Magnetization curves of an Ising model on the three-layer fcc(111) film, with J₁, J₁′, J₁″ and J₃

The infinite three-layer fcc(111) film consists of the integer points (x, y, z) with x − y ≡ z mod 3 and z = 0, 2 (type A) or 1 (type B), with metric R² = x² + xy + y² + 2z². Each site has a spin σ = ±1, and H = Σ J σᵢσⱼ, counting each pair once, with couplings labelled by symmetry class.

class | R² | example | pairs per site
1 | 3 | (0,0,0) to (1,1,0), A–A | 2
1′ | 3 | (0,0,0) to (1,0,1), A–B | 2
1″ | 3 | (1,0,1) to (0,2,1), B–B | 1
3 | 9 | (0,0,0) to (2,1,1), A–B | 4

Bound the least energy per site E₀ at each magnetization M from 0 to 1, for (J₁, J₁′, J₁″, J₃) = (5, 1, 3, 1), (5, 4, −5, 2) and (20, 14, 5, 4).

With spatial averages M = ⟨σ⟩ and C = ⟨σᵢσⱼ⟩, the energy per site is E = 2J₁C₁ + 2J₁′C₁′ + J₁″C₁″ + 4J₃C₃. An inequality that holds in every state of a small cluster can be averaged over all the cluster's symmetry images. That makes it a linear constraint on these moments in any configuration, periodic or not. Below, a, b, c, … are the values on a cluster's sites, in order, and brackets give the classes of their pairs. Coexisting domains of two structures attain the chord between their points (M, E). Kanamori's method proves a chord to be E₀ by writing E minus the chord as a sum of nonnegative terms. Overall M = (2M_A + M_B)/3.

For (5, 1, 3, 1), E = 10C₁ + 2C₁′ + 3C₁″ + 4C₃. A search of periodic cells suggests these structures, with moments (M_A, M_B, C₁, C₁′, C₁″, C₃):
I: σ = −1 only where x + y ≡ 0 mod 2 (6-site cell); (0, 0, −1/3, −1/3, −1/3, −1/3); M = 0, E = −19/3
II: σ = −1 only where 3x + z ≡ 0, 1, 5 mod 9 (9-site cell); (1/3, 1/3, −1/3, 1/9, −1/3, 1/9); M = 1/3, E = −11/3
III: σ = −1 only at (0,0,0), (0,2,1), (2,0,2), with periods (2,2,0), (−2,4,0) (12-site cell); (1/2, 1/2, 0, 0, 0, 0); M = 1/2, E = 0
IV: σ = −1 only where 3x + z ≡ 0, 5 mod 9 (9-site cell); (1/3, 1, −1/3, 1/3, 1, 1/3); M = 5/9, E = 5/3
V: σ = +1 everywhere; (1, 1, 1, 1, 1, 1); M = 1, E = 19

On the equilateral triangle a (1,0,1), b (2,1,1), c (0,2,1) [types BBB; all pairs in class 1″], ⟨(a+b+c)²⟩ = 3 + 6C₁″ ≥ 1, as the sum is odd, so L₁ = 1 + 3C₁″ ≥ 0.
On the equilateral triangle a (2,−1,0), b (0,0,0), c (1,1,0) [types AAA; all pairs in class 1], (a+b+c)² ≥ 1 gives L₂ = 1 + 3C₁ ≥ 0.
On the tetrahedron a (0,0,0), b (1,1,0), c (−1,2,0), d (0,−1,1) [types AAAB; ab, ac, bc in class 1; ad in 1′; bd, cd in 3], ⟨(a+b+c+d−1)²⟩ = 5 − 6M_A − 2M_B + 6C₁ + 2C₁′ + 4C₃ ≥ 1, so L₃ = 2 − 3M_A − M_B + 3C₁ + C₁′ + 2C₃ ≥ 0.
On the tetrahedron a (0,0,0), b (3,−1,1), c (1,0,1), d (2,1,1) [types ABBB; ac in 1′; bc, bd, cd in 1″; ab, ad in 3], ⟨(a+b+c+d−1)²⟩ = 5 − 2M_A − 6M_B + 2C₁′ + 6C₁″ + 4C₃ ≥ 1, so L₄ = 2 − M_A − 3M_B + C₁′ + 3C₁″ + 2C₃ ≥ 0.
Chord I–II is exact, as E − (8M − 19/3) = (2/3)L₁ + (5/3)L₂ + (5/3)L₃ + (1/3)L₄ ≥ 0.
On (0,0,0), (1,1,0) [types AA; in class 1], L₅ = ⟨(1−a)(1−b)⟩ = 1 − 2M_A + C₁ ≥ 0.
On (1,0,1), (0,2,1) [types BB; in class 1″], L₆ = ⟨(1−a)(1−b)⟩ = 1 − 2M_B + C₁″ ≥ 0.
Chord II–III is exact, as E − (22M − 11) = (11/6)L₃ + (1/6)L₄ + (9/2)L₅ + (5/2)L₆ ≥ 0.
On (0,0,0), (2,1,1) [types AB; in class 3], L₇ = ⟨(1−a)(1−b)⟩ = 1 − M_A − M_B + C₃ ≥ 0.
On (0,0,0), (1,0,1) [types AB; in class 1′], L₈ = ⟨(1−a)(1−b)⟩ = 1 − M_A − M_B + C₁′ ≥ 0.
Chord III–IV is exact, as E − (30M − 15) = L₃ + 7L₅ + 3L₆ + 2L₇ + L₈ ≥ 0.
Chord IV–V is exact, as E − (39M − 20) = 10L₅ + 3L₆ + 4L₇ + 2L₈ + (1 − M_B) ≥ 0.

So in a field, with energy E − hM, M = 0 for 0 < h < 8, M = 1/3 for 8 < h < 22, M = 1/2 for 22 < h < 30, M = 5/9 for 30 < h < 39 and M = 1 for h > 39. A linear program at fixed M also bounds E₀, starting from the range that the one-site moments leave each term alone (Fréchet's inequalities). The table gives its bound at the M of I, II, III and IV as larger clusters are admitted, and the worst gap there, relative to the 19/3 by which I beats a random arrangement with the same M, which has E = 0.

M | 0 | 1/3 | 1/2 | 5/9 | gap
each term alone (Fréchet) | −19 | −7 | −1/2 | 5/3 | 200%
plus L on ≤ 3 sites | −31/3 | −19/3 | −1/3 | 5/3 | 63%
plus L on ≤ 4 sites | −19/3 | −11/3 | 0 | 5/3 | 0

For (5, 4, −5, 2), E = 10C₁ + 8C₁′ − 5C₁″ + 8C₃. The candidates are:
VI: σ = +1 only where 3x + z ≡ 0, 2, 3, 5 mod 9 (9-site cell); (1/3, −1, −1/3, −1/3, 1, −1/3); M = −1/9, E = −41/3
VII: σ = −1 only where 3x + z ≡ 0, 2, 5, 6 mod 9 (9-site cell); (−1/3, 1, −1/3, −1/3, 1, −1/3); M = 1/9, E = −41/3
VIII: σ = +1 on type A and σ = −1 on type B; (1, −1, 1, −1, 1, −1); M = 1/3, E = −11
IV: M = 5/9, E = −3
V: M = 1, E = 21

On (0,0,0), (−1,2,0), (2,1,1) [types AAB; ab in 1; ac, bc in 3], (a+b+c)² ≥ 1 gives L₉ = 1 + C₁ + 2C₃ ≥ 0.
On (0,0,0), (1,1,0), (1,0,1) [types AAB; ab in 1; ac, bc in 1′], (a+b+c)² ≥ 1 gives L₁₀ = 1 + C₁ + 2C₁′ ≥ 0.
Chord VI–VII is exact, as E + 41/3 = (2/3)L₂ + 4L₉ + 4L₁₀ + 5(1 − C₁″) ≥ 0.
Chord VII–VIII is exact, as E − (12M − 15) = 2L₃ + 2L₇ + L₉ + 3L₁₀ + 5(1 − C₁″) ≥ 0.
Chord VIII–IV is exact, as E − (36M − 23) = 2L₃ + 4L₅ + 4L₇ + 6L₈ + 5(1 − C₁″) ≥ 0.
Chord IV–V is exact, as E − (54M − 33) = 10L₅ + 8L₇ + 8L₈ + 2(1 − M_B) + 5(1 − C₁″) ≥ 0.
So M = 1/9 for 0 < h < 12, M = 1/3 for 12 < h < 36, M = 5/9 for 36 < h < 54 and M = 1 for h > 54. At M = 1/9 the linear program's bound, with Fréchet's inequalities always kept, drops from −41/3 to −71/5 without L₉ and −15 without L₁₀. No other single L matters there.

For (20, 14, 5, 4), E = 40C₁ + 28C₁′ + 5C₁″ + 16C₃. The candidates are:
I: M = 0, E = −89/3
IX: σ = −1 only at (0,0,0), (3,0,0), (0,2,1), (2,0,2), (0,1,2), with periods (2,2,0), (−2,4,0) (12-site cell); (0, 1/2, −1/3, −1/6, 0, −1/6); M = 1/6, E = −62/3
III: M = 1/2, E = 0
IV: M = 5/9, E = 19/3
V: M = 1, E = 89

On the regular tetrahedron a (2,−1,0), b (0,0,0), c (1,1,0), d (1,0,1) [types AAAB; ab, ac, bc in 1; ad, bd, cd in 1′], ⟨(a+b+c+d−1)²⟩ = 5 − 6M_A − 2M_B + 6C₁ + 6C₁′ ≥ 1, so L₁₁ = 2 − 3M_A − M_B + 3C₁ + 3C₁′ ≥ 0.
On the rhombus a (0,0,0), b (1,1,0), c (0,−1,1), d (1,0,1) [types AABB; ab in 1; ac, ad, bd in 1′; cd in 1″; bc in 3], ⟨(a+b+c+d−1)²⟩ = 5 − 4M_A − 4M_B + 2C₁ + 6C₁′ + 2C₁″ + 2C₃ ≥ 1, so L₁₂ = 2 − 2M_A − 2M_B + C₁ + 3C₁′ + C₁″ + C₃ ≥ 0.
Chord I–IX is exact, as E − (54M − 89/3) = (8/3)L₂ + (23/4)L₃ + (1/2)L₄ + (15/4)L₁₁ + (7/2)L₁₂ ≥ 0.
Chord IX–III is exact, as E − (62M − 31) = (83/12)L₃ + (5/6)L₄ + 2L₆ + (25/4)L₁₁ + (1/2)L₁₂ ≥ 0.
Chord III–IV is exact, as E − (114M − 57) = 8L₃ + 16L₅ + 5L₆ + 20L₈ ≥ 0.
Chord IV–V is exact, as E − (186M − 97) = 40L₅ + 5L₆ + 16L₇ + 28L₈ + 8(1 − M_B) ≥ 0.
So M = 0 for 0 < h < 54, M = 1/6 for 54 < h < 62, M = 1/2 for 62 < h < 114, M = 5/9 for 114 < h < 186 and M = 1 for h > 186. At M = 0 the linear program's bound drops from −89/3 to −31 without L₂. No other single L matters there.

The searches whose results were kept took 0.01 s, with candidate clusters and inequalities already listed.